The order of the low levels of LiH₅⁶⁺ (regular hexagon, R = 1.5 bohr)

Two electrons move in the continuum around fixed nuclei: Li, H(1), H(2), H(3), H(4) and H(5) go round a regular hexagon of side R, where R = 1.5. In atomic units Ĥ = h₁ + h₂ + 1/r₁₂, with h = −∇²/2 − 3/r_Li − 1/r_H(1) − 1/r_H(2) − 1/r_H(3) − 1/r_H(4) − 1/r_H(5). Energies omit the nuclear repulsion, 4·1/1.5 + 2·3/1.5 + 4·1/2.598 + 2·3/2.598 + 2·1/3 + 3/3 ≈ 12.182. The point group is C2v, with Li at (0, 0, 1.13), H(1) at (0, 1.30, 0.38), H(2) at (0, 1.30, −1.13) and H(3) at (0, 0, −1.88) and the others placed by symmetry. Levels are numbered 1¹A₁, 2¹A₁, … in each sector. How much of their order can be proved?

Bounds are rounded outwards (lower ones down, upper ones up). Gaps come from the printed numbers.

The states of h below −1.65 are counted by the eigenvalues above 1 of its Birman–Schwinger kernel. Expanding that in 1710 Sturmians, with a bound on the rest, shows that eigenvalue number 24 is at most 0.986, so there are only 23: 10×a₁ + 6×b₂ + 5×b₁ + 2×a₂. Gaussian orbitals |i⟩ approximate those, and 5×a₁ + 2×b₁ + a₂ + 2×b₂ more allow for correlation. Bounds on their residuals prove h ≥ Σ eᵢ|i⟩⟨i| − 1.65(1 − P), where P projects on all 33. These are the main ones used below, with their radius about the centre of charge, their mean inverse distance from each kind of centre (which shows where they sit) and their e:

orbital | √⟨r²⟩ | ⟨1/r_Li⟩ | ⟨1/r_H(1)⟩ | ⟨1/r_H(2)⟩ | ⟨1/r_H(3)⟩ | e
1a₁ | 1.23 | 2.98 | 0.68 | 0.39 | 0.34 | −6.964
2a₁ | 1.41 | 0.73 | 0.72 | 0.68 | 0.63 | −4.258
1b₂ | 1.56 | 0.72 | 0.92 | 0.55 | 0.41 | −4.006
3a₁ | 1.83 | 0.62 | 0.63 | 0.64 | 0.96 | −3.442
1b₁ | 1.6 | 0.82 | 0.59 | 0.42 | 0.38 | −3.341
2b₂ | 1.9 | 0.57 | 0.56 | 0.80 | 0.55 | −3.151
4a₁ | 2.0 | 0.80 | 0.60 | 0.41 | 0.35 | −3.032
5a₁ | 2.2 | 0.65 | 0.53 | 0.53 | 0.42 | −2.649
2b₁ | 2.1 | 0.54 | 0.45 | 0.49 | 0.52 | −2.574
1a₂ | 2.2 | 0.50 | 0.54 | 0.44 | 0.37 | −2.439

Without repulsion a configuration has its bare energy, the sum of its e. A state with an electron outside P is only known to lie above −6.964 − 1.65 = −8.614, a ceiling on every bound from these orbitals. Bazley's projection restores part of the repulsion: by Cauchy–Schwarz, 1/r₁₂ is at least the operator that is (Q r₁₂ Q)⁻¹ on a set Q of configurations and 0 elsewhere, so that replacement lowers every level. Here Q holds all 1089 products, and the true Ĥ in the same space gives upper bounds (68 s). Each gap is relative to the level's distance below the one-electron ion at −6.957.

level | leading configuration (uncertified) | its bare energy | lower | upper | gap
1¹A₁ | (1a₁)² 96% | −6.964 − 6.964 = −13.928 | −12.381 | −12.209 | 3.3%
1³A₁ | 1a₁ 2a₁ 96% | −6.964 − 4.258 = −11.222 | −10.671 | −10.654 | 0.46%
2¹A₁ | 1a₁ 2a₁ 88% | −6.964 − 4.258 = −11.222 | −10.613 | −10.576 | 1.0%
1³B₂ | 1a₁ 1b₂ 96% | −6.964 − 4.006 = −10.970 | −10.354 | −10.328 | 0.77%
1¹B₂ | 1a₁ 1b₂ 92% | −6.964 − 4.006 = −10.970 | −10.317 | −10.281 | 1.1%
2³A₁ | 1a₁ 3a₁ 94% | −6.964 − 3.442 = −10.406 | −9.904 | −9.883 | 0.72%
3¹A₁ | 1a₁ 3a₁ 85% | −6.964 − 3.442 = −10.406 | −9.838 | −9.786 | 1.8%
1³B₁ | 1a₁ 1b₁ 93% | −6.964 − 3.341 = −10.305 | −9.638 | −9.617 | 0.79%
2³B₂ | 1a₁ 2b₂ 93% | −6.964 − 3.151 = −10.115 | −9.610 | −9.585 | 0.95%
1¹B₁ | 1a₁ 1b₁ 88% | −6.964 − 3.341 = −10.305 | −9.589 | −9.557 | 1.2%
2¹B₂ | 1a₁ 2b₂ 89% | −6.964 − 3.151 = −10.115 | −9.574 | −9.534 | 1.6%
3³A₁ | 1a₁ 4a₁ 91% | −6.964 − 3.032 = −9.996 | −9.366 | −9.340 | 1.1%
4¹A₁ | 1a₁ 4a₁ 83% | −6.964 − 3.032 = −9.996 | −9.319 | −9.279 | 1.7%
4³A₁ | 1a₁ 5a₁ 88% | −6.964 − 2.649 = −9.613 | −9.114 | −9.084 | 1.4%
5¹A₁ | 1a₁ 5a₁ 78% | −6.964 − 2.649 = −9.613 | −9.066 | −9.004 | 3.0%
2³B₁ | 1a₁ 2b₁ 91% | −6.964 − 2.574 = −9.538 | −9.058 | −9.031 | 1.3%
2¹B₁ | 1a₁ 2b₁ 84% | −6.964 − 2.574 = −9.538 | −9.029 | −8.986 | 2.1%
1³A₂ | 1a₁ 1a₂ 97% | −6.964 − 2.439 = −9.403 | −8.943 | −8.923 | 1.0%
1¹A₂ | 1a₁ 1a₂ 97% | −6.964 − 2.439 = −9.403 | −8.941 | −8.921 | 1.0%

The same calculation puts every other level at −8.913 or above, so exactly 10·1 + 9·3 = 37 states lie lower, counting each level's spin and spatial degeneracy. The proved order is 1¹A₁ < 1³A₁ < 2¹A₁ < 1³B₂ < 1¹B₂ < 2³A₁ < 3¹A₁ < 1³B₁ < {2³B₂, 1¹B₁, 2¹B₂} < 3³A₁ < 4¹A₁ < 4³A₁ < {5¹A₁, 2³B₁, 2¹B₁} < {1³A₂, 1¹A₂}, with chains of overlapping enclosures in braces. Within braces, 2³B₂ lies below 2¹B₂; 2³B₁ lies below 2¹B₁.

Separate Temple–Lehmann bounds with correlated Gaussians narrow 1¹A₁ to [−12.222317, −12.222187], 1³A₁ to [−10.65789, −10.65539] and 1³B₂ to [−10.33261, −10.33042].

Where one configuration makes up at least half of both a triplet and a singlet of the same symmetry, the best of these enclosures test Hund's rule. The means are those of the pure configuration in each spin:

configuration | levels | ⟨r₁₂⟩ | ⟨1/r₁₂⟩ | singlet − triplet | lower level
1a₁ 2a₁ | 1³A₁, 2¹A₁ | 1.94, 1.88 | 0.599, 0.720 | [0.04239, 0.08189] | triplet
1a₁ 1b₂ | 1³B₂, 1¹B₂ | 1.74, 1.65 | 0.672, 0.762 | [0.01342, 0.05161] | triplet
1a₁ 3a₁ | 2³A₁, 3¹A₁ | 2.39, 2.35 | 0.513, 0.600 | [0.045, 0.118] | triplet
1a₁ 1b₁ | 1³B₁, 1¹B₁ | 1.62, 1.51 | 0.737, 0.861 | [0.028, 0.081] | triplet
1a₁ 2b₂ | 2³B₂, 2¹B₂ | 2.33, 2.29 | 0.526, 0.586 | [0.011, 0.076] | triplet
1a₁ 4a₁ | 3³A₁, 4¹A₁ | 1.76, 1.68 | 0.695, 0.817 | [0.021, 0.087] | triplet
1a₁ 5a₁ | 4³A₁, 5¹A₁ | 2.19, 2.18 | 0.539, 0.614 | [0.018, 0.110] | triplet
1a₁ 2b₁ | 2³B₁, 2¹B₁ | 2.43, 2.40 | 0.506, 0.550 | [0.002, 0.072] | triplet
1a₁ 1a₂ | 1³A₂, 1¹A₂ | 2.29, 2.29 | 0.497, 0.504 | [−0.018, 0.022] | undecided